Density-matrix bounds for GeF⁺ as its bond stretches, (10e, 8o)

The bond length is set to r = 1.4, 1.69, 2, 2.5, 2.9, 3.4 and 4.2 Å. At each point H is the Coulomb Hamiltonian of 10 electrons in the 8 natural orbitals of a ¹A₁ CASSCF/cc-pVDZ solution, with 15 inner orbitals (8 a₁, 1 a₂, 3 b₁, 3 b₂) kept full. This finite model is defined by its integrals in double precision, and its lower bounds say nothing about the continuum.

Orbitals at 1.69 Å (C2v labels; main atomic weights; outer means beyond the valence shells):
1 (a₁): mainly s (σ); F 2s 80%, Ge 4s 14%
2 (a₁): σ on Ge; Ge 4s 79%, F 2s 9%
3 (b₁), 4 (b₂): F 2pπ
5 (a₁): σ; F 2p 79%, Ge 4p 16%
6 (a₁): partly outer σ
7 (b₁), 8 (b₂): partly outer F pπ

E(r) is H's lowest singlet eigenvalue, in millihartree (mEh) from −2174.512 hartree. The correlation energy will mean its depth below the restricted Hartree–Fock solution of H that is reached from Φ, the closed-shell determinant of these orbitals with most weight in that state. How do the lower bounds hold up along this path, and do MP2 or coupled cluster fall below them?

Energy bounds are rounded outwards (lower ones down, upper ones up), and MP2, CCSD and CCSD(T) energies towards E. The bounds' gaps, and the percentages that follow, come from the printed numbers.

⟨H⟩ is linear in the one- and two-electron density matrices (the moments), so its minimum under conditions that every state obeys is a lower bound, here certified in interval arithmetic. The minimizing moments are called the optimum. With annihilators a, occupations n = a†a and their total N, ⟨B†B⟩ ≥ 0 for any linear combination B of monomials aa (D), a†a† (Q) or a†a (G). For aaa (T1) or a†aa (T2), the three-electron terms cancel in ⟨B†B + BB†⟩ ≥ 0. The moments are spin-invariant, and obey the sum rules ⟨X(N − 10)⟩ = ⟨XS_z⟩ = 0 for X = 1 or a†a.

Full CI gives the trial state Ψ (¹A₁), which is numerically exact, so the gaps below are the lower bounds' own slack.
r | natural occupations | weight of Φ | correlation energy | E ≤
1.4 Å | 2.00 2.00 1.98 1.98 1.98 0.02 0.02 0.02 | 0.97 | 99.9 | −0.983
1.69 Å | 2.00 2.00 1.98 1.98 1.97 0.03 0.02 0.02 | 0.96 | 112 | −112.133
2 Å | 2.00 2.00 1.98 1.98 1.96 0.04 0.02 0.02 | 0.96 | 120 | −75.015
2.5 Å | 2.00 2.00 1.98 1.98 1.89 0.11 0.02 0.02 | 0.93 | 129 | 27.837
2.9 Å | 2.00 2.00 1.99 1.99 1.59 0.41 0.01 0.01 | 0.78 | 166 | 69.405
3.4 Å | 2.00 2.00 1.99 1.99 1.28 0.72 0.01 0.01 | 0.63 | 220 | 84.159
4.2 Å | 2.00 2.00 1.99 1.99 1.08 0.92 0.01 0.01 | 0.53 | 276 | 87.783

Lower bounds, with each gap as a share of the correlation energy:
r | DQ | DQG | DQG+T1 | DQG+T1+T2
1.4 Å | −496 (496%) | −3.67 (2.7%) | −3.13 (2.1%) | −1.191 (0.21%)
1.69 Å | −679 (506%) | −115.31 (2.8%) | −114.71 (2.3%) | −112.433 (0.27%)
2 Å | −679 (503%) | −78.57 (3.0%) | −77.94 (2.4%) | −75.405 (0.33%)
2.5 Å | −506 (414%) | 22.90 (3.8%) | 24.36 (2.7%) | 27.517 (0.25%)
2.9 Å | −372 (266%) | 64.69 (2.8%) | 66.47 (1.8%) | 69.263 (0.086%)
3.4 Å | −346 (196%) | 80.04 (1.9%) | 82.224 (0.88%) | 84.074 (0.039%)
4.2 Å | −342 (156%) | 84.13 (1.3%) | 86.433 (0.49%) | 87.703 (0.029%)
mean seconds | 0.06 | 0.1 | 0.2 | 1.6

Next is the DQG optimum, uncertified. An eigenvalue is the least value of a condition's mean square over B with coefficients of norm 1 (– if above −10⁻⁵).
r | DQG gap | largest difference from Ψ's occupations | T1 eigenvalue | T2 eigenvalue | gap closed by T1
1.4 Å | 2.687 | 0.0013 | −0.00082 | −0.0012 | 20%
1.69 Å | 3.177 | 0.0017 | −0.0011 | −0.0016 | 19%
2 Å | 3.555 | 0.0038 | −0.0014 | −0.0019 | 18%
2.5 Å | 4.937 | 0.0084 | −0.0026 | −0.0056 | 30%
2.9 Å | 4.715 | 0.0086 | −0.0019 | −0.0041 | 38%
3.4 Å | 4.119 | 0.015 | −0.0017 | −0.0026 | 53%
4.2 Å | 3.653 | 0.014 | −0.0017 | −0.0027 | 63%

At 1.69 Å, Ψ has the leading weights |22222000⟩ 0.964, |22121110⟩ 0.0070, |22211101⟩ 0.0070 (digits are occupations of that point's natural orbitals, in order). The DQG optimum violates T2, for example on orbitals 2 [σ on Ge], 3, 4 [F 2pπ] and 7, 8 [partly outer F pπ]. Take B₁ = a†₂↑a₈↑a₇↑ and B₂ = a†₂↑a₄↑a₃↑ (braces are anticommutators).
rounded mean of | Ψ | DQG
{B₁†, B₁} = (1−n₂↑)n₇↑n₈↑ + n₂↑(1−n₇↑)(1−n₈↑) = n₂↑ − n₂↑n₇↑ − n₂↑n₈↑ + n₇↑n₈↑ | 0.9777 | 0.9778
{B₂†, B₂} = (1−n₂↑)n₃↑n₄↑ + n₂↑(1−n₃↑)(1−n₄↑) | 0.0019 | 0.0011
{B₁†, B₂} = [(1−n₂↑) + n₂↑]a†₇↑a†₈↑a₄↑a₃↑ = a†₇↑a†₈↑a₄↑a₃↑ | −0.0361 | −0.0378
In the last column the cross term's size exceeds the Cauchy–Schwarz limit √(0.9778×0.0011) = 0.0328. For B = B₁ + 21B₂, ⟨B†B + BB†⟩ = 0.9778 + 441×0.0011 − 42×0.0378 = −0.1247, against 0.2994 in Ψ. Alone, this 2×2 block gives E ≥ −115.28, closing 0.9% of the gap.

That optimum also violates T1, for example on orbitals 3, 4 [F 2pπ] and 7, 8 [partly outer F pπ]. Take B₁ = a₈↓a₄↑a₃↑ and B₂ = a₇↑a₃↓a₃↑.
rounded mean of | Ψ | DQG
{B₁†, B₁} = n₃↑n₄↑n₈↓ + (1−n₃↑)(1−n₄↑)(1−n₈↓) = 1 − n₃↑ − n₄↑ − n₈↓ + n₃↑n₄↑ + n₃↑n₈↓ + n₄↑n₈↓ | 0.00629 | 0.00621
{B₂†, B₂} = n₃↑n₃↓n₇↑ + (1−n₃↑)(1−n₃↓)(1−n₇↑) | 0.00044 | −0.00004
{B₁†, B₂} = [n₃↑ + (1−n₃↑)]a†₄↑a†₈↓a₇↑a₃↓ = a†₄↑a†₈↓a₇↑a₃↓ | 0.00048 | 0.00082
The last column's −0.00004 for B₂ is already impossible, and the cross term makes it worse. For B = B₁ − 5B₂, ⟨B†B + BB†⟩ = 0.00621 − 25×0.00004 − 10×0.00082 = −0.00299, against 0.01249 in Ψ. Alone, this 2×2 block gains next to nothing.

At 2.5 Å, where the DQG gap is largest in mEh, Ψ has the leading weights |22222000⟩ 0.928, |22220200⟩ 0.045, |22211101⟩ 0.0065. The DQG optimum violates T2, for example on orbitals 2 [Ge 4sσ], 3, 4 [F 2pπ] and 7, 8 [outer F pπ]. Take B₁ = a†₂↓a₈↑a₇↑ and B₂ = a†₂↓a₄↑a₃↑.
rounded mean of | Ψ | DQG
{B₁†, B₁} = (1−n₂↓)n₇↑n₈↑ + n₂↓(1−n₇↑)(1−n₈↑) = n₂↓ − n₂↓n₇↑ − n₂↓n₈↑ + n₇↑n₈↑ | 0.9817 | 0.9828
{B₂†, B₂} = (1−n₂↓)n₃↑n₄↑ + n₂↓(1−n₃↑)(1−n₄↑) | 0.0021 | 0.0004
{B₁†, B₂} = [(1−n₂↓) + n₂↓]a†₇↑a†₈↑a₄↑a₃↑ = a†₇↑a†₈↑a₄↑a₃↑ | −0.0315 | −0.0331
In the last column the cross term's size exceeds the Cauchy–Schwarz limit √(0.9828×0.0004) = 0.0198. For B = B₁ + 20B₂, ⟨B†B + BB†⟩ = 0.9828 + 400×0.0004 − 40×0.0331 = −0.1812, against 0.5617 in Ψ. Alone, this 2×2 block gives E ≥ 22.94, closing 0.8% of the gap.

That optimum also violates T1, for example on orbitals 2 [Ge 4sσ], 5 [σ] and 6 [σ*]. Take B₁ = a₅↑a₂↓a₂↑ and B₂ = a₆↓a₆↑a₅↑.
rounded mean of | Ψ | DQG
{B₁†, B₁} = n₂↑n₂↓n₅↑ + (1−n₂↑)(1−n₂↓)(1−n₅↑) = 1 − n₂↑ − n₂↓ − n₅↑ + n₂↑n₂↓ + n₂↑n₅↑ + n₂↓n₅↑ | 0.9459 | 0.9425
{B₂†, B₂} = n₅↑n₆↑n₆↓ + (1−n₅↑)(1−n₆↑)(1−n₆↓) | 0.0016 | 0.0006
{B₁†, B₂} = [n₅↑ + (1−n₅↑)]a†₂↑a†₂↓a₆↓a₆↑ = a†₂↑a†₂↓a₆↓a₆↑ | −0.0297 | −0.0349
In the last column the cross term's size exceeds the Cauchy–Schwarz limit √(0.9425×0.0006) = 0.0238. For B = B₁ + 19B₂, ⟨B†B + BB†⟩ = 0.9425 + 361×0.0006 − 38×0.0349 = −0.1671, against 0.3949 in Ψ. Alone, this 2×2 block gives E ≥ 22.92, closing 0.4% of the gap.

At 4.2 Å, Ψ has the leading weights |22222000⟩ 0.534, |22220200⟩ 0.455, |22112011⟩ 0.0026. The DQG optimum violates T2, for example on orbitals 3 [F 2pπ], 5 [σ], 6 [σ*] and 7 [outer F pπ]. Take B₁ = a†₆↓a₇↑a₅↑ and B₂ = a†₇↓a₇↑a₃↑.
rounded mean of | Ψ | DQG
{B₁†, B₁} = n₅↑(1−n₆↓)n₇↑ + (1−n₅↑)n₆↓(1−n₇↑) = n₆↓ − n₅↑n₆↓ + n₅↑n₇↑ − n₆↓n₇↑ | 0.4602 | 0.4527
{B₂†, B₂} = n₃↑n₇↑(1−n₇↓) + (1−n₃↑)(1−n₇↑)n₇↓ | 0.0002 | 0.0001
{B₁†, B₂} = −[n₇↑ + (1−n₇↑)]a†₅↑a†₇↓a₆↓a₃↑ = −a†₅↑a†₇↓a₆↓a₃↑ | 0.0060 | 0.0176
In the last column the cross term's size exceeds the Cauchy–Schwarz limit √(0.4527×0.0001) = 0.0067. For B = B₁ − 17B₂, ⟨B†B + BB†⟩ = 0.4527 + 289×0.0001 − 34×0.0176 = −0.1168, against 0.3140 in Ψ. Alone, this 2×2 block, the better of two tried, gives E ≥ 84.29, closing 4.4% of the gap.

MP2, CCSD (iterated from the CISD amplitudes) and CCSD(T) are floating-point values for the same H, on the restricted Hartree–Fock solution that Φ relaxes to. A value below a lower bound is marked with the first rung that shows it. A ? means that the printed bounds do not decide. Unmarked values lie above E.
r | HOMO–LUMO gap (hartree) | MP2 | CCSD | CCSD(T)
1.4 Å | 1.34 | −1.183 ? | 0.06 | −0.69
1.69 Å | 1.31 | −114.9 < DQG+T1 | −110.60 | −111.72
2 Å | 1.10 | −80.8 < DQG | −72.9 | −74.52
2.5 Å | 0.60 | 25.2 < DQG+T1+T2 | 30.1 | 28.56
2.9 Å | 0.34 | 90.2 | 71.5 | 68.67 < DQG+T1+T2
3.4 Å | 0.23 | 112.9 | 85.63 | 79.4 < DQG
4.2 Å | 0.15 | 74.9 < DQG | 88.38 | 81.0 < DQG
MP2 is below this H's exact energy at 1.69 Å, 2 Å, 2.5 Å and 4.2 Å, at 4.2 Å by at least 87.703 − 74.9 = 12.803 mEh (4.6% of the correlation energy). CCSD(T) is below this H's exact energy at 2.9 Å, 3.4 Å and 4.2 Å, at 4.2 Å by at least 87.703 − 81.0 = 6.703 mEh (2.4% of the correlation energy).

One point's lower bound and another's upper bound enclose E(4.2 Å) − E(1.69 Å), which the trial energies put at 199.916.
conditions | at least | at most | width over that
DQG | 84.13 − (−112.133) = 196.263 | 87.783 − (−115.31) = 203.093 | 3.4%
DQG+T1 | 86.433 − (−112.133) = 198.566 | 87.783 − (−114.71) = 202.493 | 2.0%
DQG+T1+T2 | 87.703 − (−112.133) = 199.836 | 87.783 − (−112.433) = 200.216 | 0.19%
DQG proves that 1.69 Å is the lowest of these points in this orbital space, whereas DQ cannot rule out 1.4 Å, 2 Å, 2.5 Å, 2.9 Å, 3.4 Å or 4.2 Å.